Ground state of 23 particles with the Coulomb repulsion 1/r in a hard-walled disc

23 identical classical particles are confined to the disc ρ ≤ 1 in 2 dimensions. Each of the 253 pairs adds v = 1/r, with r the straight-line distance. Enclose the lowest energy E₀ over all configurations.

Bounds, including the cost of any other n, are rounded outwards (lower ones down, upper ones up). Gaps come from the printed bounds.

The tangent in r² at r = 1.45 gives v ≥ 1.0344 − 0.16401r² (rounded outwards). All points lie in a ball of squared radius 1, so Σ_pairs r² ≤ 529, and E₀ ≥ 174.9. A regular 23-gon at ρ = 1 has the distances 0.272, 0.54, 0.797, 1.039, 1.262, 1.462, 1.634, 1.776, 1.885, 1.958, 1.995. Unrounded, they give v = 3.6720, 1.8532, 1.2550, 0.96231, 0.79228, 0.68415, 0.61202, 0.56314, 0.53064, 0.51068, 0.50117, so E₀ ≤ 274.55.

The best of 600 numerical descents (no symmetry), with its particles grouped by ρ, and with distances and energies from the unrounded positions:
particles | ρ | azimuths φ (°) | nearest r | Σv within
4 | 0.431 | 52 142 232 322 | 0.57 to 0.58 | 8.8731
19 | 1 | 0 19 38 57 76 95 113 132 152 171 189 208 227 246 265 284 303 322 341 | 0.33 | 176.3734
Pairs between rows add 79.9546. The total, verified and rounded up, gives E₀ ≤ 265.202.

Let K(x, x′) = Σ_m K_m(ρ, ρ′) cos m(φ − φ′). If each K_m is a positive semidefinite form in a few functions of ρ, then Σ_ij K, with i = j included, is a sum of squares. Subtracting it and sharing the one-body terms among the pairs gives E₀ ≥ 253 min [v − 2K(x, x′) + W(x) + W(x′)] with W = −K(x, x)/22. With functions adapted to the trial configuration above, a semidefinite program picks K at sampled positions, and the minimum is then bounded rigorously on small cells that cover all positions. Its dual, the relaxed optimum, is a pair distribution that no configuration need have. The table gives its (uncertified) particle count and mean ρ in zones cut midway between the rows above. Gaps are relative to 23a|v′(a)| = 70.1, with a = 0.328 the median nearest distance.
functions for m = 0, 1, … | relaxed optimum | lower bound | gap | seconds
3 2 1 1 1 | 0.01 at 0.37, 22.99 at 1 | 232.9 | 46% | 5.8
4 3 2 2 1 1 1 1 | 2.02 at 0.35, 20.98 at 1 | 253.4 | 17% | 7.0
6 4 4 3 3 2 2 2 1 1 1 1 | 3.05 at 0.38, 19.95 at 1 | 262.97 | 3.2% | 8.3
8 6 6 5 5 4 4 3 3 3 2 2 1 1 1 1 1 1 | 4 at 0.43, 19 at 1 | 265.156 | 0.066% | 10
10 9 8 7 7 7 6 6 5 5 4 4 4 3 3 2 2 2 2 1 1 1 1 1 | 4 at 0.43, 19 at 1 | 265.159 | 0.061% | 10

A harmonic costs nothing on a thin ring where its own sum vanishes. On the trial's largest row, the unrounded angles give Σ_ij cos m(φ − φ′) = 0, 0, 0, 0.01, 0, 0, 2×10⁻⁷, 4×10⁻⁵, 0, 0, 0.0002, 3×10⁻⁷, 0, 0 for m = 1 to 14. Most of the best kernel's gap of 0.043 is lost in passing from sampled positions to whole cells.

The number n of particles with ρ < 0.71875 is 4 in the trial and 4 in the best kernel's relaxed optimum. Once n is fixed, pairs with two, one or no particles there can have separate minima. For n = 4 a new kernel gives 6 × 1.037122 + 76 × 1.0520794 + 171 × 1.0466973 ≥ 265.166. One more kernel is made for n = 0 to 3 together and one for n = 5 to 23 together (30 s in all), and each n takes the best bound from any kernel, the earlier ones included:
n | E, at least
0 to 1 | 267.064
2 | 266.433
3 | 265.531
4 | 265.166
5 | 265.786
6 | 266.841
7 to 23 | 267.972
Every ground state thus has n = 4, and any other n costs at least 0.32 more. In all, 265.166 ≤ E₀ ≤ 265.202, a gap of 0.051% against the tangent's 129%.